NH₂⁸⁺ as a scalene triangle: a two-sided bound from Temple's inequality, with the next level bounded by Sturmians

An electron moves around these fixed nuclei, with positions (x, y, z) in bohr:
  1: charge 7 at (0, 0, 0)
  2: charge 1 at (−0.27, −0.2, 0)
  3: charge 1 at (0.36, −0.19, 0)
E is the ground-state energy. In atomic units, without the constant repulsion between the nuclei, H = −∇²/2 + V, where V is the sum over the nuclei of −(charge)/(distance from the nucleus). Write Δ for ∇².
A variational calculation with many Gaussians gives E ≈ −29.868 (computed). It guides the search, but the proof does not rely on it. The task is to bound E from both sides, without a basis set. Proved bounds are rounded outwards at each step, and the window comes from the printed bounds.

Let E₁ be the next level among states that are even in z, as the lowest one is. On these states (H − E)(H − E₁) ≥ 0, as no level lies between. For a trial state with mean ⟨H⟩ < E₁ and variance σ² = ⟨H²⟩ − ⟨H⟩², that gives
  ⟨H⟩ − σ²/(E₁ − ⟨H⟩) ≤ E ≤ ⟨H⟩ (Temple's inequality).
E₁ may be replaced by a proved lower bound that is still above ⟨H⟩, but not by a variational estimate, which is too high. So first bound E₁ from below.

Let T = (k² − ∇²)/2. By the Birman–Schwinger principle, H has as many levels below −k²/2 as −kT⁻¹V has eigenvalues above k. For one nucleus of charge Z, that operator's eigenvalues are Z/n, and its eigenfunctions are the Sturmians of shell n, which are hydrogen-like orbitals that all have the exponent k. Keep the shells n ≤ N on each nucleus, and raise its other eigenvalues to Z/(N + 1). In the inner product ⟨f|T|g⟩, that gives
  −kT⁻¹V ≤ C + F,
where the number C is the sum of Z/(N + 1) over the nuclei, and F is the sum of Z(1/n − 1/(N + 1)) times the projection on each shell that is kept. F has finite rank, so its eigenvalues are those of a small matrix of the Sturmians' overlaps. These are polynomials times exponentials, such as (1 + kR) exp(−kR) for two 1s Sturmians a distance R apart. If C plus F's second largest eigenvalue on these states is at most k, then E₁ ≥ −k²/2. Each step tries one more shell on each group of nuclei, up to N = 3, and keeps the best if it gains enough. Here are the smallest such k, rounded up, as shells are added, where N is listed for the groups of nuclei {1}, {2} and {3}:
  N | size of the matrix | C | k | F's two largest eigenvalues | −k²/2, rounded down
  1, 1, 1 | 3 | 4.500 | 4.92 | 3.735, 0.416 | −12.2
One more step, not shown, raises the bound by less than 5% of its distance from the computed E, so it is not kept. At k = 4.92, the condition was verified in interval arithmetic, which proves E₁ ≥ −12.2.

Terms that are alike share a coefficient, and are written as sums:
  Σ is over all the nuclei
  Σ_A is over nucleus 1
  Σ_B is over nucleus 2
  Σ_C is over nucleus 3
  Σ_K is over the pair (1, 2), 0.34 apart
  Σ_L is over the pair (1, 3), 0.41 apart
  Σ_M is over the pair (2, 3), 0.63 apart
Inside a sum, a is the electron's distance from the first nucleus and b from the second. So |∇a| = 1 and Δa = 2/a, and c = ∇a·∇b is the cosine of the angle between the directions to the two nuclei. Also r² = x² + y² + z².

Now take ψ = P, with P a combination of Slater-like functions, so that Hψ = VP − ΔP/2. The variance is the mean square of Hψ/ψ − ⟨H⟩, the deviation of the local energy. The tables of regions show where that is large, but do not steer the search. Each round scans a fixed list of functions, with exponents and constants sized from the variational calculation, skipping any that are nearly combinations of those in use. Of the candidates that do not raise ⟨H⟩ too far, it keeps the one that gives the least σ². The others shown are sampled afterwards, favouring a low σ² or ⟨H⟩ but leaving out near-ties with the one kept. These rounds are only computed, and the last state is then treated rigorously.

Using the computed E, draw an exponent at random near 0.9√(−2E), and round it. Start with equal orbitals on all the nuclei, P = Σ(exp(−6.7a)).
Then ⟨H⟩ ≈ −20.1 and σ² ≈ 740. Temple's correction is about 740/7.9 ≈ 94.

Round 1. The variance comes from these regions:
  region | probability | share of σ² | mean deviation there
  within 0.1 of nucleus 1 | 5% | 8% | −31
  within 0.1 of nucleus 2 | 4% | 37% | 60
  within 0.1 of nucleus 3 | 4% | 40% | 60
  in between | 66% | 14% | −3
  over 0.3 from every nucleus | 21% | 1% | −5
Some of the candidates have these Laplacians:
  f = Σ_C(exp(−6.7a)), Δf = Σ_C((44.89 − 13.4/a) exp(−6.7a)).
  f = Σ_M(exp(−6.7a)/(0.2 + b)), Δf = Σ_M((−13.4/(a(0.2 + b)) + 44.89/(0.2 + b) − 2/(b(0.2 + b)²) + 13.4c/(0.2 + b)² + 2/(0.2 + b)³) exp(−6.7a)).
  f = Σ_K(b exp(−6.7a)), Δf = Σ_K((2/b − 13.4b/a + 44.89b − 13.4c) exp(−6.7a)).
  f = Σ_B(exp(−6.7a)), Δf = Σ_B((44.89 − 13.4/a) exp(−6.7a)).
  f = Σ_M((b − a) exp(−6.7b)), Δf = Σ_M((−2/a + 2/b − 13.4(b − a)/b + 13.4(c − 1) + 44.89(b − a)) exp(−6.7b)).
  f = Σ_A(exp(−6.7a)), Δf = Σ_A((44.89 − 13.4/a) exp(−6.7a)).
With the coefficients that minimize σ² for each of the 90 candidates, the results include:
  function | its coefficient | ⟨H⟩ | σ²
  Σ_C(exp(−6.7a)) | −0.77 | −22.38 | 594
  Σ_M(exp(−6.7a)/(0.2 + b)) | −0.51 | −20.76 | 654
  Σ_K(b exp(−6.7a)) | 33 | −26.64 | 107
  Σ_B(exp(−6.7a)) | −0.65 | −21.09 | 646
  Σ_M((b − a) exp(−6.7b)) | 1.2 | −23.04 | 491
  Σ_A(exp(−6.7a)) | 85 | −29.74 | 6.69
Keep Σ_A(exp(−6.7a)). Rounded, P = Σ(exp(−6.7a)) + 80 Σ_A(exp(−6.7a)).
Then ⟨H⟩ ≈ −29.74 and σ² ≈ 6.7. Temple's correction is about 6.7/18 ≈ 0.37.

Round 2. The variance comes from these regions:
  region | probability | share of σ² | mean deviation there
  within 0.1 of nucleus 1 | 15% | 60% | −4
  within 0.1 of nucleus 2 | 1% | 3% | −5
  over 0.3 from every nucleus | 17% | 21% | 2.8
  elsewhere | 67% | 16% | 0.1
Some of the candidates have these Laplacians:
  f = Σ_A(a exp(−6.7a)), Δf = Σ_A((2/a − 26.8 + 44.89a) exp(−6.7a)).
  f = Σ_L(exp(−3.35a − 3.35b)/(a + b)), Δf = Σ_L((−6.7/(a(a + b)) − 6.7/(b(a + b)) + 22.445(1 + c)/(a + b) − 2/(a(a + b)²) − 2/(b(a + b)²) + 13.4(1 + c)/(a + b)² + 4(1 + c)/(a + b)³) exp(−3.35a − 3.35b)).
  f = exp(−6.7√(0.1 + r²)), Δf = (44.89r²/(0.1 + r²) + 6.7r²/((0.1 + r²)√(0.1 + r²)) − 20.1/√(0.1 + r²)) exp(−6.7√(0.1 + r²)).
  f = Σ_K(exp(−1.34a − 5.36b)), Δf = Σ_K((−2.68/a − 10.72/b + 1.7956(17 + 8c)) exp(−1.34a − 5.36b)).
With the coefficients that minimize σ² for each of the 89 candidates, the results include:
  function | its coefficient | ⟨H⟩ | σ²
  Σ_A(a exp(−6.7a)) | −21 | −29.837 | 1.23
  Σ_L(exp(−3.35a − 3.35b)/(a + b)) | no gain (meaning under about 1%)
  exp(−6.7√(0.1 + r²)) | −23 | −29.828 | 1.47
  Σ_K(exp(−1.34a − 5.36b)) | no gain
Keep Σ_A(a exp(−6.7a)). Rounded, P = Σ(exp(−6.7a)) + 60 Σ_A(exp(−6.7a)) − 20 Σ_A(a exp(−6.7a)).
Then ⟨H⟩ ≈ −29.835 and σ² ≈ 1.2. Temple's correction is about 1.2/18 ≈ 0.067.

Round 3. The variance comes from these regions:
  region | probability | share of σ² | mean deviation there
  within 0.1 of nucleus 1 | 16% | 2% | −0.12
  within 0.1 of nucleus 2 | 1% | 8% | −3.7
  within 0.1 of nucleus 3 | under 0.5% | 5% | 1
  in between | 68% | 61% | −0.2
  over 0.3 from every nucleus | 15% | 24% | 1.3
Some of the candidates have these Laplacians:
  f = Σ_B(a² exp(−20a)), Δf = Σ_B((6 − 120a + 400a²) exp(−20a)).
  f = Σ_A(exp(−6.7a)/(0.5 + a)), Δf = Σ_A((−13.4/(a(0.5 + a)) + 44.89/(0.5 + a) − 2/(a(0.5 + a)²) + 13.4/(0.5 + a)² + 2/(0.5 + a)³) exp(−6.7a)).
  f = Σ_K(exp(−5.36a − 1.34b)), Δf = Σ_K((−10.72/a − 2.68/b + 1.7956(17 + 8c)) exp(−5.36a − 1.34b)).
With the coefficients that minimize σ² for each of the 88 candidates, the results include:
  function | its coefficient | ⟨H⟩ | σ²
  Σ_B(a² exp(−20a)) | 37 | −29.838 | 1.21
  Σ_A(exp(−6.7a)/(0.5 + a)) | −3.5 | −29.843 | 1.09
  Σ_K(exp(−5.36a − 1.34b)) | 14 | −29.852 | 0.561
  Σ_K(b exp(−6.7a)) | −12 | −29.853 | 0.636
Keep Σ_K(exp(−5.36a − 1.34b)). Rounded, P = Σ(exp(−6.7a)) + 70 Σ_A(exp(−6.7a)) − 38 Σ_A(a exp(−6.7a)) + 14 Σ_K(exp(−5.36a − 1.34b)).
Then ⟨H⟩ ≈ −29.852 and σ² ≈ 0.56. Temple's correction is about 0.56/18 ≈ 0.031.
One more round finds a smaller σ², but it is below the search's preset floor on σ², so that state is not kept, and the search stops.

For the last state kept, integration with interval arithmetic on boxes, with separate bounds at the nuclei and far away, gives −29.8550 ≤ ⟨H⟩ ≤ −29.8490 and σ² ≤ 0.567. Temple's correction is at most 0.567/17.6 ≤ 0.0323, which proves −29.8873 ≤ E ≤ −29.8490, a window of 0.038.